Moment hierarchy for the spin-1/2 XY model on the bond-decorated hyperhoneycomb lattice, J = (1, 0.5)

Spins 1/2 with Pauli matrices X, Y, Z sit on the infinite hyperhoneycomb lattice with an extra site on every bond. Its 3D cell has ten sites (A1 to A4, B1, B2, C1 to C4), and C1(0,−1,0) is C1 shifted by (0,−1,0) cells. Each cell's twelve bonds form two symmetry classes:
class 1, J₁ = 1: A1–B1, A2–B2, A3–B1, A4–B2 (making three-site paths)
class 2, J₂ = 0.5: A1–C1, A1–C2, A2–C1(0,−1,0), A2–C2, A3–C3(0,0,1), A3–C4(−1,0,1), A4–C3, A4–C4 (making chains)
H = Σ J (XᵢXⱼ + YᵢYⱼ) counts each bond once. Bound the ground-state energy per site, e.

Bounds and proved ranges are rounded outwards (lower ends down, upper ends up). Gaps and percentages come from the printed numbers.

Let t₁, t₂ be the means of ⟨XX + YY⟩ over each class. Then e = 0.4 t₁ + 0.4 t₂. Averaged over spin rotations about z, a bond has ⟨XX⟩ = ⟨YY⟩ = t/2. Squares give a first bound. Products are symmetrized, so that anticommuting strings cancel, and a string outside H is bounded by ±1.
Call A1 site 0 and B1, C1, C2 sites 1 to 3, with T₁ = X₀X₁+Y₀Y₁ and T₂ = X₀X₂+X₀X₃+Y₀Y₂+Y₀Y₃. For V = 3.9 + T₁ + 0.7 T₂,
  0 ≤ V² = 15.21 + 7.8 T₁ + 5.46 T₂ + T₁² + 1.4 T₁T₂ + 0.49 T₂².
On average T₁ = t₁, T₂ = 2t₂, T₁² ≤ 4, T₁T₂ ≤ 4 and T₂² ≤ 12, so 7.8 t₁ + 10.92 t₂ ≥ −30.69.
Call B1 site 0 and A1, A3 sites 1 to 2, with T₁ = X₀X₁+X₀X₂+Y₀Y₁+Y₀Y₂. For V = 3.5 + T₁,
  0 ≤ V² = 12.25 + 7T₁ + T₁².
On average T₁ = 2t₁ and T₁² ≤ 12, so 14t₁ ≥ −24.25.
Multiplying by 0.03663 and 0.008163 and adding gives e ≥ −1.32213 + R, with the remainder R = 0.000004 t₁ + 0.0000004 t₂. Since t₁ ≥ −2 and t₂ ≥ −2, R ≥ −0.00001. So e ≥ −1.3222.

Any state bounds e from above. These repeat a unit along the given cell vectors, perhaps with commuting or disjoint gates on top, so that interval arithmetic can evaluate them on the infinite lattice.
optimized unit | repeated by | e ≤
ten unentangled spins | (1,0,0) (0,1,0) (0,0,1) | −0.8 + 10⁻⁶
ten spins with 12 commuting gates exp(−iθSᶻSᶻ), one a bond, in local axes | (1,0,0) (0,1,0) (0,0,1) | −0.9311
one 11-site and one 9-site cluster | (1,1,0) (1,0,−1) (1,−1,0) | −0.9322
one 11-site and one 9-site cluster joined by four 4-site gates | (1,1,0) (1,0,−1) (1,−1,0) | −0.9531

The matrix ⟨P†Q⟩ over any list of operators is positive semidefinite in every state. A ground state averaged over symmetries keeps its energy, so entries can be equated under translations and 16 point operations, and many vanish or coincide by spin symmetries and time reversal. Optimizing over the remaining entries, or moments, is a semidefinite program, whose dual certificate is verified in interval arithmetic. Lists are centred on A1, B1 and C1, with 1 included, and reach is the sum of an operator's sites' distances from the centre, in bonds. For example, with A1, B1, C1, C2 as sites 0 to 3, the matrix's real part includes
P \ Q | X₀ | X₁ | X₂ | iZ₀Y₂ | iZ₀Y₃
X₀ | 1 | (1/2)t₁ | (1/2)t₂ | (1/2)t₂ | (1/2)t₂
X₁ | (1/2)t₁ | 1 | ⟨X₁X₂⟩ | 0 | 0
X₂ | (1/2)t₂ | ⟨X₁X₂⟩ | 1 | −⟨Z₀Z₂⟩ | 0
iZ₀Y₂ | (1/2)t₂ | 0 | −⟨Z₀Z₂⟩ | 1 | ⟨Y₂Y₃⟩
iZ₀Y₃ | (1/2)t₂ | 0 | 0 | ⟨Y₂Y₃⟩ | 1

rung | operators added (how many at each centre) | moments | e ≥ | relative gap to −0.9531 | uncertified t₁, t₂ | seconds
1 | X, Y, Z to reach 1 (12+9+9); H's own bond strings to reach 1 (6+4+4) | 12 | −1.1314 | 19% | −1.41, −1.41 | <0.1
2 | X, Y, Z to reach 5 (93+81+81); H's own bond strings to reach 7 (36+36+36) | 274 | −1.1314 | 19% | −1.41, −1.41 | <0.1
3 | other Pauli strings on bonds to reach 5 (84+70+70) | 479 | −0.9985 | 4.8% | −1.33, −1.16 | 0.2
4 | products of spins two steps apart to reach 2 (54+45+45) | 801 | −0.9834 | 3.2% | −1.31, −1.15 | 0.4
5 | three-spin products to reach 3 (162+135+135) | 1339 | −0.9756 | 2.4% | −1.31, −1.13 | 1
6 | X, Y, Z to reach 7 (201+177+177); H's own bond strings to reach 9 (60+52+52); other Pauli strings on bonds to reach 9 (210+182+182); products of spins two steps apart to reach 6 (189+171+171) | 4462 | −0.9691 | 1.7% | −1.31, −1.12 | 26
Three-spin products live on connected triples.

Starting from rung 5's −0.9756, each group of operators is either dropped or extended by one shell, and the extensions' gains were used to choose rung 6:
operators | e ≥ if dropped | next reach (how many) | moments | e ≥ if extended
X, Y, Z | −0.9887 | 6 (129+129+129) | 1734 | −0.9744
H's own bond strings | −0.9756 | 9 (60+52+52) | 1502 | −0.9755
other Pauli strings on bonds | −0.9844 | 7 (126+126+126) | 1639 | −0.9732
products of spins two steps apart | −0.9776 | 4 (108+99+99) | 1746 | −0.9744
three-spin products | −0.9834 | 5 (162+189+189) | 1718 | −0.9753
Dropping X, Y, Z costs most, 0.0131 or 58% of that rung's gap. Of the extensions that were run, that of other Pauli strings on bonds gains most, 0.0024 or 11% of that rung's gap.

Rung 6 raises the −1.3222 worked out above to −0.9691, with a separate certificate that isn't printed. So −0.9691 ≤ e ≤ −0.9531, which is 0.1531 to 0.1691 below the unentangled state's −0.8. Quantum Monte Carlo on 1440 sites at temperature 1/10 gives an uncertified −0.9577 ± 0.0003, 71% of the way from the lower bound to the upper. Minimizing and maximizing a mean under rung 5 and e ≤ −0.9531 bounds it too.
symmetry-averaged mean | rung 6, uncertified | best trial state | proved range
t₁ | −1.306 | −1.298 | −1.394 to −1.158
t₂ | −1.116 | −1.084 | −1.225 to −0.989
XX on A1–A2 (2 steps) | 0.361 | not run | 0.195 to 0.493
XX on A1–A3 (2 steps) | 0.453 | not run | 0.303 to 0.580
XX on A1–B2 (3 steps) | −0.327 | not run | −0.492 to −0.119
XX on A1–C1(0,−1,0) (3 steps) | −0.374 | not run | −0.540 to −0.068
XX on A1–A4 (4 steps) | 0.337 | not run | not run

At other values of J₂, rung 5 and a state with commuting gates, its repeating unit and angles chosen afresh for each row, give these bounds, beside the rung's uncertified means:
J₂ | e ≥ | e ≤ | relative gap | t₁ | t₂ | XX on A1–A2
−0.1 | −0.6377 | −0.6263 | 1.8% | −1.41 | 0.94 | 0.26
0.1 | −0.6377 | −0.6263 | 1.8% | −1.41 | −0.94 | 0.26
0.3 | −0.7993 | −0.7683 | 4.0% | −1.36 | −1.07 | 0.33
0.7 | −1.1600 | −1.1105 | 4.5% | −1.26 | −1.17 | 0.39
0.9 | −1.3492 | −1.2930 | 4.3% | −1.22 | −1.19 | 0.40
1.3 | −1.7370 | −1.6638 | 4.4% | −1.16 | −1.23 | 0.42